12 particles with the Gaussian core exp(−4r²) in a periodic 2D cell

12 identical classical particles lie in a periodic cell of area 12, which is a square. They and their images interact by v(r) = exp(−4r²). Enclose e₀, the least value of the energy per particle e.

Bounds, including those on the frustration, are rounded outwards (lower ones down, upper ones up). Gaps come from the printed bounds.

The edges are 3.464, 3.464, and the wave exp(2πik·x) with indices (n₁ n₂) has k² = q/12, where q = n₁² + n₂². Take Ewald's split v = s + w with s = v and w = 0, as this Gaussian is narrow, and let a hat denote the Fourier transform. Then e = b + ½ Σ s(r) + ½ Σ m ŵ(k). The first sum is over a particle's partners and images, averaged over particles, and the second over k ≠ 0, with m = |Σ exp(2πik·x)|²/144. The constant is b = [ŵ(0) − w(0)]/2 = 0. Both sums are nonnegative, so e₀ ≥ 0.

A Bravais lattice fits if its reciprocal basis has integer indices with determinant ±12. The best found are:
basis | q | first three r (partners) | ½ Σ s | e, at most
(2 3) (2 −3) | 13, 13 | 1.041 (4), 1.155 (2), 1.732 (2) | 0.0310822 | 0.031083
(1 3) (4 0) | 10, 16 | 0.913 (2), 1.155 (2), 1.225 (2) | 0.0430 | 0.0430
(3 0) (1 4) | 9, 17 | 0.866 (2), 1.19 (2), 1.291 (2) | 0.05455 | 0.0546
(3 0) (0 4) | 9, 16 | 0.866 (2), 1.155 (2), 1.443 (4) | 0.055102 | 0.0552
None of 304 numerical descents beats the first.

Following Delsarte and Yudin, move a function g(x) = Σ g_k cos(2πk·x)/12 from the first sum to the second. Both stay nonnegative if g lies below s summed over images and g_k ≥ −ŵ(k), and the bound rises by [g₀ − g(0)]/2. Linear programs find g, and Taylor bounds on boxes prove the inequality. Gaps are relative to the 0.0311 between b and the upper bound. The relaxed (dual) optimum can give an unused wave an impossible m ≤ −0.002, and the first with k² < 5.5 is named.
q up to | waves | lower bound | gap | violated | seconds
4 | 12 | 0.0104 | 67% | m(2 1) = −0.23 | 0.08
8 | 24 | 0.030416 | 2.1% | m(3 0) = −0.28 | 0.1 (second of two passes)
13 | 44 | 0.030419 | 2.1% | m(4 2) = −0.23 | 0.05
26 | 88 | 0.030564 | 1.7% | m(5 2) = −0.18 | 0.4
40 | 128 | 0.031060 | 0.074% | m(7 4) = −0.025 | 0.3 (second of two passes)
58 | 184 | no gain | – | m(7 4) = −0.025 | 0.1
So 0.031060 ≤ e₀ ≤ 0.031083.

Some waves of the best certificate, with m averaged over those related by symmetry (uncertified; 0 means zero within the solvers' tolerance):
indices | number | q | k | g_k | m, relaxed | m, trial
(1 0) | 4 | 1 | 0.289 | 0.194 | 0 | 0
(1 1) | 4 | 2 | 0.408 | 0.138 | 0 | 0
(2 0) | 4 | 4 | 0.577 | 0.0696 | 0 | 0
(2 1) | 8 | 5 | 0.645 | 0.0425 | 0 | 0
(2 2) | 4 | 8 | 0.816 | 0.00650 | 0 | 0
(3 0) | 4 | 9 | 0.866 | 0.00081 | 0 | 0
(3 1) | 8 | 10 | 0.913 | 0 | 0.0081 | 0
(3 2) | 8 | 13 | 1.041 | 0 | 0.48 | 0.50
(4 0) | 4 | 16 | 1.155 | 0 | 0.49 | 0.50
(4 1) | 8 | 17 | 1.190 | 0 | 0.028 | 0
(3 3) | 4 | 18 | 1.225 | 0 | 0.0078 | 0
(4 2) | 8 | 20 | 1.291 | 0.0010 | 0 | 0

The infinite triangular crystal has e = 0.029597. This cell provably frustrates it, by between 0.00146 and 0.00149 per particle.